Classical Heisenberg spins on the fluorite lattice, with J₁, J₂, J₃ and J₃′

The infinite fluorite lattice has sites (0,0,0) of type A and (1,1,−1), (1,1,1) of type B, repeated with periods (2,2,0), (2,0,2) and (0,2,2), with metric R² = x² + y² + z². Each site has a classical unit vector S in three dimensions, and H = Σ J Sᵢ·Sⱼ, counting each pair once, with couplings labelled by symmetry class.

class | R² | example | pairs per site
1 | 3 | (0,0,0) to (1,1,1), A–B | 8/3
2 | 4 | (−1,1,1) to (1,1,1), B–B | 2
3 | 8 | (−1,−1,1) to (1,1,1), B–B | 4
3′ | 8 | (0,0,0) to (2,2,0), A–A | 2

Bound the ground-state energy per site, E₀, for (J₁, J₂, J₃, J₃′) = (10, 11, 4, 2), (5, 1, 1, 1), (−6, 1, 3, 2) and (20, −11, 6, 4).

Decimal bounds are rounded outwards (lower ones down, upper ones up). Gaps come from the printed bounds.

The Luttinger–Tisza method relaxes |S| = 1 on every site to ⟨|S|²⟩ = 1 on average. The energy is then a quadratic form in Fourier modes, so E₀ ≥ min λ(k), where λ is the lowest eigenvalue of Λ = ½ Σ J e^(ik·r), summed over the separations r from one sublattice to another. Here k·r = ux + vy + wz, and the sublattices are those of (0,0,0), (1,1,1) and (1,1,−1). The nonzero upper entries are
Λ₁₁ = 2J₃′(cos 2u cos 2v + cos 2u cos 2w + cos 2v cos 2w)
Λ₁₂ = 2J₁(cos u cos v cos w − i sin u sin v sin w)
Λ₁₃ = 2J₁(cos u cos v cos w + i sin u sin v sin w)
Λ₂₂ = Λ₃₃ = 2J₃(cos 2u cos 2v + cos 2u cos 2w + cos 2v cos 2w)
Λ₂₃ = J₂(cos 2u + cos 2v + cos 2w)

Symmetric points of the zone, with some exact eigenvalues, are:
k₁ = (0°, 0°, 0°): 6J₃ − 3J₂, and two more
k₂ = (90°, 0°, 0°): −J₂ − 2J₃, −2J₃′, J₂ − 2J₃
k₃ = (90°, 45°, 0°): −2J₃′, −2J₃ (×2)
k₄ = (45°, 45°, 45°): 0, and two more

For (10, 11, 4, 2), in terms of each class's mean C = ⟨Sᵢ·Sⱼ⟩, the energy per site is E = (80/3)C₁ + 22C₂ + 16C₃ + 4C₃′ ≥ −206/3. A squared sum of the spins a, b, c, … of a cluster is never negative, and averaging it over the cluster's symmetry images constrains these means. Brackets give the classes of its pairs. Elaborate squares can do better than simple ones, but are listed only where they match the best bound from λ.
On the 5-site cluster a (0,0,0), b (−1,−1,1), c (1,−1,1), d (−1,1,1), e (1,1,1) [ab, ac, ad, ae in class 1; bc, bd, ce, de in 2; be, cd in 3], L₁ = ⟨|a + b + c + d + e|²⟩ = 5 + 8C₁ + 8C₂ + 4C₃ ≥ 0.
On the square a (−1,−1,1), b (1,−1,1), c (−1,1,1), d (1,1,1) [ab, ac, bd, cd in 2; ad, bc in 3], ⟨|a + b + c + d|²⟩ = 4 + 8C₂ + 4C₃, so L₂ = 1 + 2C₂ + C₃ ≥ 0.
On the centred tetrahedron a (−1,−1,−1), b (1,1,−1), c (0,0,0), d (1,−1,1), e (−1,1,1) [ac, bc, cd, ce in 1; ab, ad, ae, bd, be, de in 3], L₃ = ⟨|a + b + c + d + e|²⟩ = 5 + 8C₁ + 12C₃ ≥ 0.
On the centred tetrahedron a (0,0,0), b (2,2,0), c (1,1,1), d (2,0,2), e (0,2,2) [ac, bc, cd, ce in 1; ab, ad, ae, bd, be, de in 3′], L₄ = ⟨|a + b + c + d + e|²⟩ = 5 + 8C₁ + 12C₃′ ≥ 0. So E + 52/3 = (31/12)L₁ + (2/3)L₂ + (5/12)L₃ + (1/3)L₄ ≥ 0.
In floating point, λ = −9, −19, −8, −14.1421 at the symmetric points. The least found is −19, at k₂. That is weaker than the bound so far. The eigenvector at (90°, 0°, 0°) would need |S|² = (0, 3/2, 3/2) on the sublattices.
Lyons and Kaplan fix ⟨|S|²⟩ on each type of site, so a shift of Λ’s diagonal that sums to zero costs unit spins nothing. Adding −141/25 on A and 141/50 on B lifts the least λ to −16.1800, at k₂. A grid of N steps along each reciprocal period misses at most B(2π/N)²/8, where B sums bounds on Λ's second derivatives in those phases. With B = 72, the grid N = 8192 (refined only where needed, in interval arithmetic) has the least λ = −16.1800, and so proves E₀ ≥ −16.1801, in 1 s.
Coplanar spins at azimuth k·r + φ on the site at r (one φ for each sublattice), with k = (92.9°, 0°, 0°), φ = (0°, 87.4°, −87.4°), all at polar angle 90° (as whenever none is given), have C = (−0.002295, −0.333661, −0.329920, −0.329920) and E ≤ −14.0001. Noncoplanar spins, optimized in the 12-site cell with periods (2,0,2), (2,4,−2), (−2,4,2) (directions not listed), have C = (−0.26314, −0.24101, −0.24101, 0) and E ≤ −16.1754. So −16.1801 ≤ E₀ ≤ −16.1754. Relative to the size of the upper bound, the gaps were 325% (bonds), 7.2% (squares) and 0.029% (Lyons–Kaplan).

For (5, 1, 1, 1), E = (40/3)C₁ + 2C₂ + 4C₃ + 2C₃′ ≥ −64/3.
On the rhombus a (1,1,−1), b (0,0,0), c (2,2,0), d (1,1,1) [ab, ac, bd, cd in 1; ad in 2; bc in 3′], ⟨|a + b + c + d|²⟩ = 4 + 8C₁ + 2C₂ + 2C₃′, so L₅ = 2 + 4C₁ + C₂ + C₃′ ≥ 0.
On the sites of L₃, ⟨|a + b + 2c + d + e|²⟩ = 8 + 16C₁ + 12C₃, so L₆ = 2 + 4C₁ + 3C₃ ≥ 0. So E + 20/3 = 2L₅ + (4/3)L₆ ≥ 0.
Here λ = −6.7215, −3, −2, −7.0711 at the symmetric points. The least found is −7.2150, at k = (27°, 27°, 27°). That is weaker than the bound so far. The eigenvector there would need |S|² = (1.62, 0.69, 0.69) on the sublattices.
Adding 10/3 on A and −5/3 on B lifts the least λ to −20/3, at k₄.
Collinear spins with k = (45°, 45°, 45°), φ = (0°, −135°, 135°) have C = (−1/2, 0, 0, 0) and E = −20/3. So E₀ = −20/3. The gaps were 220% (bonds) and 0 (squares).

For (−6, 1, 3, 2), E = −16C₁ + 2C₂ + 12C₃ + 4C₃′ ≥ −34.
On the sites of L₃, ⟨|a + b − 2c + d + e|²⟩ = 8 − 16C₁ + 12C₃, so L₇ = 2 − 4C₁ + 3C₃ ≥ 0.
On the sites of L₁, L₈ = ⟨|b + c + d + e − a|²⟩ = 5 − 8C₁ + 8C₂ + 4C₃ ≥ 0.
On the sites of L₃, L₉ = ⟨|a + b − c + d + e|²⟩ = 5 − 8C₁ + 12C₃ ≥ 0.
On the sites of L₄, L₁₀ = ⟨|a + b − c + d + e|²⟩ = 5 − 8C₁ + 12C₃′ ≥ 0. So E + 9 = 2L₇ + (1/4)L₈ + (5/12)L₉ + (1/3)L₁₀ ≥ 0.
Here λ = −1.0570, −7, −6, −8.4853 at the symmetric points. The least found is −8.6066, at k = (64°, 35.4°, 35.4°). With B = 36, the grids N = 8, 64, 8192 have the least λ = −8.5208, −8.6059, −8.606596, and so prove E₀ ≥ −11.3, −8.650, −8.6066, in 30 s. The eigenvector there would need |S|² = (1.44, 0.78, 0.78) on the sublattices.
Adding 26/11 on A and −13/11 on B lifts the least λ to −8.3387, at k = (69.2°, 32.8°, 32.8°). With B = 36, the grid N = 8192 has the least λ = −8.33868, and so proves E₀ ≥ −8.3387, in 20 s.
Coplanar spins with k = (69.2°, 32.8°, 32.8°), φ = (0°, 48.5°, −48.5°) have C = (0.371708, −0.003185, −0.149061, −0.149061) and E ≤ −8.3386. So −8.3387 ≤ E₀ ≤ −8.3386. The gaps were 308% (bonds), 7.9% (squares), 3.2% (Luttinger–Tisza) and 0.0012% (Lyons–Kaplan, all from the grid and rounding).

For (20, −11, 6, 4), E = (160/3)C₁ − 22C₂ + 24C₃ + 8C₃′ ≥ −322/3.
On (0,0,0), (−1,−1,1), (1,1,1) [ab, ac in 1; bc in 3], ⟨|2a + b + c|²⟩ = 6 + 8C₁ + 2C₃, so L₁₁ = 3 + 4C₁ + C₃ ≥ 0.
On the sites of L₂, ⟨|a − b − c + d|²⟩ = 4 − 8C₂ + 4C₃, so L₁₂ = 1 − 2C₂ + C₃ ≥ 0.
On the tetrahedron a (1,1,−1), b (0,0,0), c (1,−1,1), d (−1,1,1) [ab, bc, bd in 1; ac, ad, cd in 3], L₁₃ = ⟨|a + 2b + c + d|²⟩ = 7 + 12C₁ + 6C₃ ≥ 0. So E + 401/9 = 8L₅ + (5/3)L₁₁ + 15L₁₂ + (11/9)L₁₃ ≥ 0.
Here λ = −44.0348, −23, −12, −28.2843 at the symmetric points. The least found is −44.0494, at k = (12.2°, 0°, 0°). With B = 405/4, the grids N = 8, 64, 256 have the least λ = −44.0348, −44.0491, −44.04937, and so prove E₀ ≥ −51.9, −44.18, −44.0570, in 4 s. The eigenvector there would need |S|² = (1.22, 0.89, 0.89) on the sublattices.
Adding 200/17 on A and −100/17 on B lifts the least λ to −43.3968, at k = (17.8°, 0°, 0°). With B = 405/4, the grid N = 8192 has the least λ = −43.3968, and so proves E₀ ≥ −43.3969, in 10 s.
Coplanar spins with k = (17.8°, 0°, 0°), φ = (0°, 180°, 180°) have C = (−0.95213, 0.93770, 0.87540, 0.87540) and E ≤ −43.3968. So −43.3969 ≤ E₀ ≤ −43.3968. The gaps were 147% (bonds), 2.7% (squares), 1.5% (Luttinger–Tisza) and 0.00023% (Lyons–Kaplan, all from the grid and rounding).